Ising model on the rectangular lattice, with J₁, J₂, J₅, J₆, J₇ and h

The infinite rectangular lattice consists of the integer points (x, y), with metric R² = x² + 2y². Each site has a spin σ = ±1, and H = Σ J σᵢσⱼ − Σ h σᵢ, counting each pair once, with couplings labelled by symmetry class.

class | R² | example | pairs per site
1 | 1 | (0,0) to (1,0) | 1
2 | 2 | (0,0) to (0,1) | 1
5 | 6 | (0,0) to (2,1) | 2
6 | 8 | (0,0) to (0,2) | 1
7 | 9 | (0,0) to (1,2) | 2

Bound the ground-state energy per site, E₀, for (J₁, J₂, J₅, J₆, J₇, h) = (5, −1, 1, 1, −1, 1), (−4, 3, −1, 2, 1, 1), (20, −3, 3, 15, 3, 56) and (8, −6, 7, 4, 5, 65).

With spatial averages M = ⟨σ⟩ and C = ⟨σᵢσⱼ⟩, the energy per site is E = J₁C₁ + J₂C₂ + 2J₅C₅ + J₆C₆ + 2J₇C₇ − hM. An inequality that holds in every state of a small cluster can be averaged over all the cluster's symmetry images. That makes it a linear constraint on these moments in any configuration, periodic or not. Below, a, b, c, … are the values on a cluster's sites, in order, and brackets give the classes of their pairs. Each step adds a constraint that the last optimum violates, and minimizes E again. The steps were picked from a wider search, with the final certificate known.

For (5, −1, 1, 1, −1, 1), E = −M + 5C₁ − C₂ + 2C₅ + C₆ − 2C₇. Term by term, E ≥ −12 at the moments (M, C₁, C₂, C₅, C₆, C₇) = (1, −1, 1, −1, −1, 1).
On the pair a (0,0), b (0,2) [in class 6], L₁ = ⟨(1−a)(1−b)⟩ = 1 − 2M + C₆ ≥ 0. It was −2 at the last optimum; now linear programming gives E ≥ −11 at (0, −1, 1, −1, −1, 1).
On the straight row a (0,0), b (0,1), c (0,2) [ab, bc in class 2; ac in 6], ⟨(a−b+c)²⟩ = 3 − 4C₂ + 2C₆ ≥ 1, as the sum is odd, so L₂ = 1 − 2C₂ + C₆ ≥ 0. It was −2; now E ≥ −10 at (1, −1, 1, −1, 1, 1).
On (0,0), (1,0) [in class 1], L₃ = ⟨(1−a)(1−b)⟩ = 1 − 2M + C₁ ≥ 0. It was −2, but (0, −1, 0, −1, −1, 1) still reaches −10.
On (0,0), (2,1), (0,2) [ab, bc in 5; ac in 6], (a+b+c)² ≥ 1 gives L₄ = 1 + 2C₅ + C₆ ≥ 0. It was −2; now E ≥ −9 at (0, −1, 1, −1, 1, 1).
On (0,0), (1,0), (0,2) [ab in 1; ac in 6; bc in 7], (a+b−c)² ≥ 1 gives L₅ = 1 + C₁ − C₆ − C₇ ≥ 0. It was −2; now E ≥ −8 at (0, −1, 0, 0, −1, 1).
The certificate is E + 8 = (1/2)L₂ + (1/2)L₃ + L₄ + (1/2)L₅ + 4(1 + C₁) + (3/2)(1 − C₇), in which no term is negative. From above, a search of periodic cells suggests σ = −1 only where 2x + y ≡ 0, 1 mod 4 (4-site cell). Per cell 4 of 4, 2 of 4, 4 of 8, 4 of 4 and 0 of 8 pairs are antiparallel, which matches the optimum, so E₀ = −8.
Relative to the ordering energy (a uniformly random configuration’s energy minus this one’s), 8, the gap went 50%, 38%, 25%, 25%, 13%, 0, and dropping one constraint reopens it to 13% (L₂), 25% (L₄) or 13% (L₅). Dropping just L₃ costs nothing. For general couplings the multipliers are −J₂/2 on L₂, h/2 on L₃, J₅ on L₄, (2J₅ − J₂ − 2J₆)/2 on L₅, (2J₁ + J₂ − 2J₅ + 2J₆ − h)/2 on (1 + C₁) and (J₂ − 2J₅ + 2J₆ − 4J₇)/2 on (1 − C₇). Varying h alone, the proof holds for 0 ≤ h ≤ 9.

For (−4, 3, −1, 2, 1, 1), E = −M − 4C₁ + 3C₂ − 2C₅ + 2C₆ + 2C₇. With L₁ to L₅, E ≥ −13 at (0, 1, −1, 1, −1, −1).
On the sites of L₂, (a+b+c)² ≥ 1 gives L₆ = 1 + 2C₂ + C₆ ≥ 0. It was −2; now E ≥ −10 at (1, 1, −1, 1, 1, −1).
On (0,0), (1,2) [in class 7], L₇ = ⟨(1−a)(1−b)⟩ = 1 − 2M + C₇ ≥ 0. It was −2, but (0, 1, 0, 1, −1, −1) still reaches −10.
On the sites of L₄, (a−b+c)² ≥ 1 gives L₈ = 1 − 2C₅ + C₆ ≥ 0. It was −2; now E ≥ −9 at (0, 1, −1, 1, 1, −1).
On the sites of L₅, (b+c−a)² ≥ 1 gives L₉ = 1 − C₁ − C₆ + C₇ ≥ 0. It was −2; now E ≥ −8 at (0, 1, 0, 0, −1, −1).
The certificate is E + 8 = (3/2)L₆ + (1/2)L₇ + L₈ + (1/2)L₉ + (7/2)(1 − C₁) + (1 + C₇). Take σ = −1 only where y ≡ 0, 1 mod 4 (4-site cell). Per cell 0 of 4, 2 of 4, 4 of 8, 4 of 4 and 8 of 8 pairs are antiparallel, which matches the optimum, so E₀ = −8.
Relative to the ordering energy, 8, the gap went 63%, 25%, 25%, 13%, 0, and dropping one constraint reopens it to 38% (L₆), 25% (L₈) or 13% (L₉). Dropping just L₇ costs nothing. For general couplings the multipliers are J₂/2 on L₆, h/2 on L₇, −J₅ on L₈, (J₂ − 2J₅ − 2J₆)/2 on L₉, (2J₅ + 2J₆ − 2J₁ − J₂)/2 on (1 − C₁) and (2J₅ + 2J₆ + 4J₇ − J₂ − h)/2 on (1 + C₇). Varying h alone, the proof holds for 0 ≤ h ≤ 3.

For (20, −3, 3, 15, 3, 56), E = −56M + 20C₁ − 3C₂ + 6C₅ + 15C₆ + 6C₇. With L₁ to L₉, E ≥ −41 at (0, −1, 0, 0, −1, −1).
On the sites of L₅, (a+b+c)² ≥ 1 gives L₁₀ = 1 + C₁ + C₆ + C₇ ≥ 0. It was −2; now E ≥ −106/3 at (1/3, −1/3, 1/3, −1/3, −1/3, −1/3).
On the rectangle a (0,0), b (1,0), c (0,2), d (1,2) [ab, cd in 1; ac, bd in 6; ad, bc in 7], ⟨(a+b+c+d−1)²⟩ = 5 − 8M + 4C₁ + 4C₆ + 4C₇ ≥ 1, so L₁₁ = 1 − 2M + C₁ + C₆ + C₇ ≥ 0. It was −2/3; now E ≥ −65/2 at (1/2, 0, 1/2, −1/2, 0, 0).
On (0,0), (2,1) [in class 5], L₁₂ = ⟨(1−a)(1−b)⟩ = 1 − 2M + C₅ ≥ 0. It was −1/2; now E ≥ −94/3 at (1/3, −1/3, 1/3, −1/3, −1/3, 1/3).
On a (0,0), b (1,0), c (0,1), d (1,1), e (2,1), f (0,2), g (1,2), add these lines, whose means follow the arrows:
  c − 2d − 3(a + e + f) → −10M
  3de + cd → 4C₁
  −(ac + bd + cf + dg) → −4C₂
  3(ae + ef) → 6C₅
  3af + bg → 4C₆
  2(ad + df) − (bc + be + cg + eg) → 0, in a further class 3, with R² = 3
Over 2⁷ states the least sum is −8, so L₁₃ = 4 − 5M + 2C₁ − 2C₂ + 3C₅ + 2C₆ ≥ 0. It was −2/3; now E ≥ −91/3 at (1/3, −1/3, 0, −1/3, −1/3, 1/3).
The certificate is E + 91/3 = (71/12)L₁ + 11L₃ + (1/12)L₄ + 6L₁₁ + (4/3)L₁₂ + (3/2)L₁₃. Take σ = −1 only where 3x + 2y ≡ 0, 1, 2, 7 mod 12 (12-site cell). Per cell 8 of 12, 6 of 12, 16 of 24, 8 of 12 and 8 of 24 pairs are antiparallel, which matches the optimum, so E₀ = −91/3.
Relative to the ordering energy, 91/3, the gap went 35%, 16%, 7.1%, 3.3%, 0, and dropping one constraint reopens it to 18% (L₁), 22% (L₃), 0.10% (L₄), 13% (L₁₁), 2.2% (L₁₂) or 3.3% (L₁₃). The simpler choice of σ = −1 only where 3x + 2y ≡ 0, 1 mod 6 (6-site cell) has moments (1/3, −1/3, −1/3, −1/3, −1/3, 1/3), so the certificate's nonzero term is L₁₃ = 2/3, and it lies (3/2)·(2/3) = 1 above the lower bound.

For (8, −6, 7, 4, 5, 65), E = −65M + 8C₁ − 6C₂ + 14C₅ + 4C₆ + 10C₇. With L₁ to L₁₃, E ≥ −71/2 at (1/2, 0, 1/2, 0, 0, 0).
On a (0,0), b (1,0), c (−1,1), d (0,1), e (0,2), f (1,2) [ab, cd, ef in 1; ad, de in 2; ac, bd, ce, df in 3; bc, cf in 5; ae, bf in 6; af, be in 7], ⟨(2a+2b+c−d+2e+2f−5)²⟩ = 43 − 80M + 14C₁ − 8C₂ + 8C₅ + 16C₆ + 16C₇ ≥ 1, so L₁₄ = 21 − 40M + 7C₁ − 4C₂ + 4C₅ + 8C₆ + 8C₇ ≥ 0. It was −1; now E ≥ −177/5 at (3/5, 1/5, 3/5, 1/5, 1/5, 1/5).
On a (0,−1), b (1,−1), c (−1,0), d (0,0), e (1,0), f (2,0), g (−1,1), k (0,1), l (1,1), m (2,1), o (0,2), p (1,2), add:
  −3(d + e + k + l) − 4(c + f + g + m) − 5(a + b + o + p) → −48M
  3(de + kl) + 2(ab + op) → 10C₁
  cg + fm − (ad + be + ko + lp) − 2(dk + el) → −6C₂
  af + bc + cl + dm + eg + fk + gp + mo → 8C₅
  2(ak + bl + do + ep) → 8C₆
  2(al + bk + dp + eo) + ag + bm + co + fp → 12C₇
  ac + bf + ck + dg + em + fl + go + mp − (ae + bd + kp + lo) − 2(dl + ek) → 0, in class 3
Over 2¹² states the least sum is −24, so L₁₅ = 12 − 24M + 5C₁ − 3C₂ + 4C₅ + 4C₆ + 6C₇ ≥ 0. It was −2/5; now E ≥ −389/11 at (7/11, 3/11, 7/11, 3/11, 3/11, 3/11).
The certificate is E + 389/11 = (17/22)L₁ + (63/22)L₂ + (83/11)L₃ + (104/11)L₇ + (150/11)L₁₂ + (1/11)L₁₅. Take σ = −1 only where x − 3y ≡ 0, 3 mod 11 (11-site cell). Per cell 4 of 11, 2 of 11, 8 of 22, 4 of 11 and 8 of 22 pairs are antiparallel, which matches the optimum, so E₀ = −389/11.
Relative to the ordering energy, 389/11, the gap went 0.39%, 0.10%, 0, and dropping one constraint reopens it to 0.51% (L₁), 4.6% (L₂), 7.1% (L₃), 8.2% (L₇), 56% (L₁₂) or 0.10% (L₁₅). As C₁ = 3/11 − (5/11)L₁ − (3/11)L₂ + (1/11)L₃ − (12/11)L₇ − (8/11)L₁₂ + (2/11)L₁₅, any configuration within ε of E₀ has 3/11 − (10/17)ε ≤ C₁ ≤ 3/11 + 2ε.

The searches whose results were kept took 0.9 s.